Magnetization steps of spins 1/2 on a hexagonal trapezohedron

All 14 sites have spin s = 1/2. H = Σ J Sᵢ·Sⱼ over 24 bonds:
J = 1 on the path 1–2–…–12, 1–12, 1–13, 2–14, 3–13, 4–14, 5–13, 6–14, 7–13, 8–14, 9–13, 10–14, 11–13, 12–14
Bound the lowest energy E(S) of each total spin. With M the total Sᶻ, which M are provably the ground state's in H − hM?

Bounds on E(S) are rounded outwards (lower ones down, upper ones up). Gaps, steps and percentages come from the printed numbers.

The polarized state has E(7) = 24×0.25 = 6. A magnon Σ uᵢS⁻ᵢ lowers this by ε if εuᵢ = Σⱼ J sⱼ(uᵢ − uⱼ). Here Σⱼ J sⱼ is 1.5 on {1…12} and 3 on {13,14}, which leads to ε(ε − 1)²(ε − 3/2)³(ε − 2)²(ε − 7/2)(ε − 4)(ε² − 3ε + 3/2)² = 0. The largest ε is 4. Magnons are bosons whose hard cores and SᶻSᶻ repulsion (J > 0) only raise the energy, so E(7 − k) ≥ 6 − 4k, and ε is the saturation field. A mode with this ε has u = 3 on {14}, 1 on {1,3,5,7,9,11}, −1 on {2,4,6,8,10,12} and −3 on {13}.

For S = 5, split H − 4M into solvable pieces and their symmetry images, whose minima add up to a lower bound. S(A) sums the spins on the sites A, and a ⊗ b → c gives the sizes of two spins and of their sum. M′ is a piece's own M:
  S₁·S₂ − M′ is least at 1/2 ⊗ 1/2 → 0: −3/4 − 1×0 = −3/4 [12 images]
  (1/3) S₁₃·S(1,3,5) − (2/3)M′ is least at 1/2 ⊗ 3/2 → 1: (1/3)×(−5/4) − (2/3)×1 = −13/12 [12 images]
Bonds in several pieces get their full J: 3×1/3 = 1 on 1–13 (and bonds equivalent by symmetry). The pieces' fields total 2×1 + 3×2/3 = 4 on 1…12; 6×2/3 = 4 on 13, 14. The sum is −12×3/4 − 12×13/12 = −22, so at M = S, E(S) ≥ −22 + 4S.

A moment bound minimizes ⟨H⟩ requiring only ⟨O†O⟩ ≥ 0 for spin polynomials O of a given degree (at degree 3, scalars and vectors on connected sites), and that S² acts as S(S+1) in the moments used. From degree 2 it also uses two facts about a sector's lowest state: ⟨[H, Sᵢ·Sⱼ×Sₖ]⟩ = 0, and ⟨[O, [H, O]]⟩ ≥ 0 for O = Σ c Sᵢ·Sⱼ. At S = 5 the sizes are 9 (<0.1 s), 168 (0.2 s) and 724 (1 s) moments. Certified bounds on E(S), with the pieces retuned for each S:
S | multiplets | magnons ≥ | pieces ≥ | degree 1 ≥ | degree 2 ≥ | degree 3 ≥ | trial ≤
6 | 13 | 2.000 | 2.000 | −9.078 | 1.999 | 1.999 | 2.000
5 | 77 | −2.000 | −2.000 | −11.684 | −1.615 | −1.592 | −1.590
4 | 273 | −6.000 | −5.334 | −13.817 | −3.919 | −3.849 | −3.823
3 | 637 | −10.000 | −7.286 | −15.502 | −5.843 | −5.759 | −5.705
2 | 1001 | −14.000 | −9.000 | −16.755 | −7.330 | −7.247 | −7.194
1 | 1001 | −18.000 | −9.500 | −17.586 | −8.318 | −8.255 | −8.216
0 | 429 | −22.000 | −9.500 | −18.001 | −8.771 | −8.736 | −8.729

Relative to the spectrum's width, about 6 + 8.729 = 14.729, the worst gaps to the trial energies are 90% for magnons (at S = 0), 12% for pieces (at S = 2), 75% for degree 1 (at S = 6), 0.94% for degree 2 (at S = 3) and 0.37% for degree 3 (at S = 3).

M = S is lowest wherever its trial energy − hS is below the lower bound − hS′ of every other spin S′. That proves these steps below saturation:
  M = 0 between h = 0 and −8.255 + 8.729 = 0.474
  M = 1 between h = −8.216 + 8.736 = 0.52 and −7.247 + 8.216 = 0.969
  M = 2 between h = −7.194 + 8.255 = 1.061 and −5.759 + 7.194 = 1.435
  M = 3 between h = −5.705 + 7.247 = 1.542 and −3.849 + 5.705 = 1.856
  M = 4 between h = −3.823 + 5.759 = 1.936 and −1.592 + 3.823 = 2.231
  M = 5 between h = −1.59 + 3.849 = 2.259 and 2 + 1.59 = 3.59
  M = 6 between h = 2 + 1.592 = 3.592 and 6 − 2 = 4
The widest of these, at 5/7 of the full M, spans 33% of the saturation field. The graph is bipartite, so Lieb–Mattis gives S = 0 at h = 0 without any numerics.